Two-sided Dirac bounds for a quark with scalar confinement

In the continuum in two dimensions (ħ = c = 1, unit mass), the radial Dirac equations are G′ + κG/r = (1 + S + E − V)F and F′ − κF/r = (1 + S − E + V)G, with V = 0 and S = 0.05r^(3/2). Bound the lowest level above −1 for κ = −1/2, κ = −3/2 and κ = 1/2. Errors are relative to E.

Bounds are rounded outwards (lower ones down, upper ones up). Errors come from the printed numbers.

Eliminating F shows that Q = ∫[(G′ + κG/r)²/(1 + S + E − V) + (1 + S − E + V)G²] dr vanishes on an eigenfunction. Its denominator is positive for E > −1, as V ≤ S. Completing the square with any guess y(r) for −F/G gives Q ≥ ∫(1 + y²)(L − E)G² dr, where L = V + ((1 + S)(1 − y²) + y′ − 2κy/r)/(1 + y²). So E ≥ inf L. Since Q falls as E rises, any G with Q < 0 at a trial energy puts a level below it (Talman's minimax). Averages are taken in G². From a simple start, and with coefficients from convex optimization, each step adds the term that does best and can be rounded and proved in interval arithmetic, with near ties going to the shorter formula. A few of the others, picked by rank, are compared with it, using unrounded and uncertified optima. The tables give L at a few radii, the lower bound's error, and the time to round and prove it. Errors are measured from the middle of a validated node count's interval.

Take κ = −1/2.
1. With y = 0.2, L = V + (0.96(1 + S) + 0.2/r)/1.04 ≥ 1.136, tightest at r ≈ 1.5.
2. Adding r/√(25 + r²) removes 97% of the error. That gain would be 99% as large with e^(−0.2r) and 26% with r e^(−r). With y = 0.007 + 0.519r/√(25 + r²), y′ + y/r = 0.007/r + 0.519(50 + r²)/(25 + r²)^(3/2) and L ≥ 1.2288, tightest at r ≈ 0.67 and 2.6.
3. Adding r/(1 + r²) removes 30% of the error. That gain would be 91% as large with e^(−0.2r) and 26% with r/(5 + r). With y = 0.0001 + 0.524r/√(25 + r²) + 0.0092r/(1 + r²), y′ + y/r = 0.0001/r + 0.524(50 + r²)/(25 + r²)^(3/2) + 0.0184/(1 + r²)² and L ≥ 1.2296, tightest at r ≈ 0.11, 0.81 and 2.4.
4. Adding r/(25 + r²) removes 37% of the error. That gain would be 61% as large with r e^(−0.2r) and 17% with r/√(1 + r²). The constant drops out. With y = 0.6r/√(25 + r²) + 0.012r/(1 + r²) − 0.403r/(25 + r²), y′ + y/r = 0.6(50 + r²)/(25 + r²)^(3/2) + 0.024/(1 + r²)² − 20.15/(25 + r²)² and L ≥ 1.2303, tightest at r ≈ 0.96 and 2.8.
A node count gives 1.2314974 < E < 1.2314975.
step | L(0.2) | L(0.84) | L(1.7) | L(2.9) | L(5) | error | time
1 | 1.889 | 1.188 | 1.139 | 1.217 | 1.478 | 7.8% | 20 ms
2 | 1.2450 | 1.2291 | 1.2304 | 1.2293 | 1.2742 | 0.22% | 0.1 s
3 | 1.2301 | 1.2298 | 1.2304 | 1.2306 | 1.2769 | 0.15% | 0.1 s
4 | 1.2330 | 1.2304 | 1.2312 | 1.2304 | 1.2580 | 0.097% | 0.2 s
G = √r e^(−0.52r) has ⟨V + S⟩ = 375√26 √π/21632 ≈ 0.15667 and ⟨0.52²/(2.269 + S − V)⟩ ≈ 0.11195, whose sum is below 0.269, so E ≤ 1.269 (3.0%). G = √r e^(−0.118r²) has ⟨V + S⟩ ≈ 0.13571600 and ⟨(0.236r)²/(2.23155 + S − V)⟩ ≈ 0.09582575, whose sum is below 0.23155, so E ≤ 1.23155 (0.0043%). The Schrödinger equation gives about 1.2528, rest mass included, which these bounds exclude even without the node count.

Take κ = −3/2.
1. With y = 0.24, L = V + (0.9424(1 + S) + 0.72/r)/1.0576 ≥ 1.339, tightest at r ≈ 2.5.
2. Adding r/(100 + r²) removes 98% of the error. That gain would be 96% as large with r/√(100 + r²). With y = 0.011 + 8.92r/(100 + r²), y′ + 3y/r = 0.033/r + 17.84(200 + r²)/(100 + r²)² and L ≥ 1.4085, tightest at r ≈ 1.4 and 3.5.
3. Adding e^(−0.1r) removes 58% of the error. That gain would be 50% as large with r/√(100 + r²). With y = 0.6 + 3.43r/(100 + r²) − 0.589e^(−0.1r), y′ + 3y/r = 1.8/r + 6.86(200 + r²)/(100 + r²)² + 0.0589(r − 30)e^(−0.1r)/r and L ≥ 1.40951, tightest at r ≈ 1.8 and 4.2.
A node count gives 1.4102546 < E < 1.4102548.
step | L(0.8) | L(1.7) | L(2.7) | L(3.9) | L(5) | error | time
1 | 1.774 | 1.390 | 1.341 | 1.409 | 1.525 | 5.1% | 10 ms
2 | 1.4140 | 1.4089 | 1.4094 | 1.4091 | 1.4196 | 0.12% | 90 ms
3 | 1.41997 | 1.40958 | 1.40997 | 1.40957 | 1.41049 | 0.053% | 0.2 s
G = r^(3/2) e^(−0.7r) has ⟨V + S⟩ = 45√35 √π/1792 ≈ 0.26332 and ⟨0.7²/(2.446 + S − V)⟩ ≈ 0.18174, whose sum is below 0.446, so E ≤ 1.446 (2.5%). G = r^(3/2) e^(−0.115r²) has ⟨V + S⟩ ≈ 0.24213481 and ⟨(0.23r)²/(2.41028 + S − V)⟩ ≈ 0.16813996, whose sum is below 0.41028, so E ≤ 1.41028 (0.0018%).

Take κ = 1/2.
1. With y = −0.85/r + 0.26, y′ − y/r = 1.7/r² − 0.26/r and L ≥ 1.349, tightest at r ≈ 0 and 2.5.
2. Adding r/(100 + r²) removes 98% of the error. That gain would be 99% as large with e^(−0.2r). With y = −0.825/r + 0.02 + 9.405r/(100 + r²), y′ − y/r = 1.65/r² − 0.02/r − 18.81r²/(100 + r²)² and L ≥ 1.4215, tightest at r ≈ 1.5 and 3.6.
3. Adding 1/(10 + r) removes 60% of the error. That gain would be 60% as large with e^(−0.1r). With y = −0.82/r + 1 + 1.8r/(100 + r²) − 10.035/(10 + r), y′ − y/r = 1.64/r² − 1/r − 3.6r²/(100 + r²)² + 20.07(5 + r)/(r(10 + r)²) and L ≥ 1.42252, tightest at r ≈ 1.2 and 3.3.
A node count gives 1.4232073 < E < 1.4232074.
step | L(0.5) | L(1.6) | L(2.6) | L(3.8) | L(5) | error | time
1 | 1.688 | 1.417 | 1.350 | 1.416 | 1.550 | 5.2% | 70 ms
2 | 1.4337 | 1.4215 | 1.4226 | 1.4216 | 1.4311 | 0.12% | 0.1 s
3 | 1.42643 | 1.42287 | 1.42283 | 1.42277 | 1.42671 | 0.048% | 0.3 s
G = r^(3/2) e^(−0.7r) has ⟨V + S⟩ = 45√35 √π/1792 ≈ 0.26332 and ⟨(2/r − 0.7)²/(2.459 + S − V)⟩ ≈ 0.19475, whose sum is below 0.459, so E ≤ 1.459 (2.5%). G = r^(3/2) e^(−0.113r²) has ⟨V + S⟩ ≈ 0.24534193 and ⟨(2/r − 0.226r)²/(2.42322 + S − V)⟩ ≈ 0.17787003, whose sum is below 0.42322, so E ≤ 1.42322 (0.00089%).

Without the node counts, the best bounds above put E(−3/2) − E(−1/2) between 0.1779 and 0.1800, and E(1/2) − E(−3/2) between 0.0122 and 0.0138, which fixes the sign of this spin–orbit splitting.